Six-state clock model on the trellis lattice, with J₁, J₂, J₂′ and J₃

The infinite trellis lattice has sites (0,0), (0,1), repeated with periods (2,0) and (1,2), with metric R² = x² + 3y². Each site has an angle φ that is a multiple of 60°, and H = Σ 2J cos(φᵢ − φⱼ), counting each pair once, with couplings labelled by symmetry class.

class | R² | example | pairs per site
1 | 3 | (0,0) to (0,1) | 1/2
2 | 4 | (1,−1) to (0,0) | 1
2′ | 4 | (0,0) to (2,0) | 1
3 | 7 | (0,0) to (2,1) | 1

Bound the ground-state energy per site, E₀, for (J₁, J₂, J₂′, J₃) = (3, −2, 3, 1), (−3, 1, −1, 1), (−8, −4, 3, −1) and (5, −2, 2, 1).

With spatial averages C = ⟨2cos(φᵢ − φⱼ)⟩, the energy per site is E = (1/2)J₁C₁ + J₂C₂ + J₂′C₂′ + J₃C₃. An inequality that holds in every state of a small cluster can be averaged over all the cluster's symmetry images. That makes it a linear constraint on these moments in any configuration, periodic or not. Below, a, b, c, … are the values on a cluster's sites, in order, and brackets give the classes of their pairs. Each step adds a constraint that the last optimum violates, and minimizes E again. The steps were picked from a wider search, with the final certificate known.

For (3, −2, 3, 1), E = (3/2)C₁ − 2C₂ + 3C₂′ + C₃. Term by term, E ≥ −15 at the moments (C₁, C₂, C₂′, C₃) = (−2, 2, −2, −2).
On the equilateral triangle a (1,−1), b (0,0), c (2,0) [ab, ac in class 2; bc in 2′], with [ab] for 2cos(a − b), −[ab] − [ac] + 2[bc] ≥ −4 in all 6³ states, so L₁ = 2 − C₂ + C₂′ ≥ 0. It was −2 at the last optimum; now linear programming gives E ≥ −11 at (−2, 0, −2, −2).
On the right triangle a (0,0), b (2,0), c (0,1) [ac in 1; ab in 2′; bc in 3], [ab] + 2[ac] + [bc] ≥ −4 in all 6³ states, so L₂ = 4 + 2C₁ + C₂′ + C₃ ≥ 0. It was −4; now E ≥ −8 at (0, 0, −2, −2).
On the sites of L₂, 2[ab] + [ac] + [bc] ≥ −4 in all 6³ states, so L₃ = 4 + C₁ + 2C₂′ + C₃ ≥ 0. It was −2; now E ≥ −23/3 at (−2/3, 4/3, −2/3, −2).
On the sites of L₁, −3[ab] − 3[ac] + 2[bc] ≥ −8 in all 6³ states, so L₄ = 4 − 3C₂ + C₂′ ≥ 0. It was −2/3; now E ≥ −15/2 at (−1, 1, −1, −1).
On the rectangle a (0,0), b (2,0), c (0,1), d (2,1) [ac, bd in 1; ab, cd in 2′; ad, bc in 3], [ab] + [ac] + [ad] + [bc] + [bd] + [cd] ≥ −4 in all 6⁴ states, so L₅ = 2 + C₁ + C₂′ + C₃ ≥ 0. It was −1; now E ≥ −7 at (−2, 1, −1, 1).
The certificate is E + 7 = 2L₁ + L₅ + (1/2)(2 + C₁), in which no term is negative. From above, a search of periodic cells suggests φ = 180° where 2x − y ≡ 0, 3 mod 8; otherwise φ = 0° (4-site cell). Per cell 2cos(φᵢ − φⱼ) sums to −4 over 2, 0 over 4, −8 over 4 and 8 over 4 pairs, and the moments are (−2, 0, −2, 2), so E₀ = −7.
Relative to the ordering energy (a uniformly random configuration’s energy minus this one’s), 7, the gap went 114%, 57%, 14%, 9.5%, 7.1%, 0, and dropping one constraint reopens it to 19% (L₁) or 7.1% (L₅). The simpler choice of φ = 300° where y ≡ 0 mod 2; otherwise φ = 120° (2-site cell) has moments (−2, −2, 2, −2), so the certificate's nonzero term is L₁ = 6, and it lies 2·6 = 12 above the lower bound.

For (−3, 1, −1, 1), E = −(3/2)C₁ + C₂ − C₂′ + C₃. With L₁ to L₅, E ≥ −9 at (2, −2, 2, −2).
On the sites of L₂, −[ab] − 2[ac] + [bc] ≥ −4 in all 6³ states, so L₆ = 4 − 2C₁ − C₂′ + C₃ ≥ 0. It was −4; now E ≥ −6 at (0, −2, 2, −2).
On the sites of L₂, −2[ab] − [ac] + [bc] ≥ −4 in all 6³ states, so L₇ = 4 − C₁ − 2C₂′ + C₃ ≥ 0. It was −2; now E ≥ −17/3 at (2/3, −2, 2/3, −2).
On the sites of L₁, 3[ab] + 3[ac] + 2[bc] ≥ −8 in all 6³ states, so L₈ = 4 + 3C₂ + C₂′ ≥ 0. It was −4/3; now E ≥ −47/9 at (2/3, −14/9, 2/3, −2).
On the sites of L₂, −[ab] − [ac] + 2[bc] ≥ −4 in all 6³ states, so L₉ = 4 − C₁ − C₂′ + 2C₃ ≥ 0. It was −4/3; now E ≥ −31/6 at (1, −5/3, 1, −1).
On the sites of L₅, −[ab] − [ac] + [ad] + [bc] − [bd] − [cd] ≥ −4 in all 6⁴ states, so L₁₀ = 2 − C₁ − C₂′ + C₃ ≥ 0. It was −1; now E ≥ −5 at (2, −2, 2, 2).
The certificate is E + 5 = L₁₀ + (1/2)(2 − C₁) + (2 + C₂). Take φ = 240° where x ≡ 0 mod 2; otherwise φ = 60° (4-site cell). Per cell 2cos(φᵢ − φⱼ) sums to 4 over 2, −8 over 4, 8 over 4 and 8 over 4 pairs, which matches the optimum, so E₀ = −5.
Relative to the ordering energy, 5, the gap went 80%, 20%, 13%, 4.4%, 3.3%, 0, and dropping one constraint reopens it to 3.3% (L₁₀). For general couplings the multipliers are J₃ on L₁₀, (−J₁ − 2J₃)/2 on (2 − C₁), J₂ on (2 + C₂) and −J₂′ − J₃ on (2 − C₂′). Varying J₃ alone, the proof holds for 0 ≤ J₃ ≤ 1.

For (−8, −4, 3, −1), E = −4C₁ − 4C₂ + 3C₂′ − C₃. With L₁ to L₁₀, E ≥ −17 at (2, 1, −1, 2).
On the sites of L₂, [ab] − 2[ac] − [bc] ≥ −4 in all 6³ states, so L₁₁ = 4 − 2C₁ + C₂′ − C₃ ≥ 0. It was −3; now E ≥ −14 at (2, 1, −1, −1).
The certificate is E + 14 = L₁ + L₄ + L₁₁ + 2(2 − C₁). Take φ = 300° where x ≡ 0 mod 6; φ = 240° for 1; φ = 180° for 2; φ = 120° for 3; φ = 60° for 4; otherwise φ = 0° (12-site cell). Per cell 2cos(φᵢ − φⱼ) sums to 12 over 6, 12 over 12, −12 over 12 and −12 over 12 pairs, which matches the optimum, so E₀ = −14.
Relative to the ordering energy, 14, the gap went 21%, 0, and dropping one constraint reopens it to 4.8% (L₁), 14% (L₄) or 21% (L₁₁). As C₂ = 1 + (1/2)L₁ − (1/2)L₄, any configuration within ε of E₀ has 1 − (1/2)ε ≤ C₂ ≤ 1 + (1/2)ε.

For (5, −2, 2, 1), E = (5/2)C₁ − 2C₂ + 2C₂′ + C₃. With L₁ to L₁₁, E ≥ −8 at (−2, 1, −1, 1).
The certificate is E + 8 = (1/2)L₁ + (1/2)L₄ + L₅ + (3/2)(2 + C₁). Take φ = 300° where 2x + 3y ≡ 0 mod 6; φ = 240° for 5; φ = 180° for 4; φ = 120° for 3; φ = 60° for 2; otherwise φ = 0° (6-site cell). Per cell 2cos(φᵢ − φⱼ) sums to −6 over 3, 6 over 6, −6 over 6 and 6 over 6 pairs, which matches the optimum, so E₀ = −8.
Relative to the ordering energy, 8, dropping one constraint reopens the gap to 4.2% (L₁) or 13% (L₄). Dropping just L₅ costs nothing. For general couplings the multipliers are (J₂ + 3J₂′ − 3J₃)/2 on L₁, (J₃ − J₂ − J₂′)/2 on L₄, J₃ on L₅ and (J₁ − 2J₃)/2 on (2 + C₁). Varying J₃ alone, the proof holds for 0 ≤ J₃ ≤ 4/3. Below 0 the structure is beaten by φ = 180° where 2x − y ≡ 0, 3 mod 8; otherwise φ = 0° (4-site cell), with moments (−2, 0, −2, 2). Above 4/3 it is beaten by φ = 180° where x + y ≡ 0 mod 2; otherwise φ = 0° (4-site cell), with moments (−2, 2, 2, −2).

The searches whose results were kept took 0.1 s.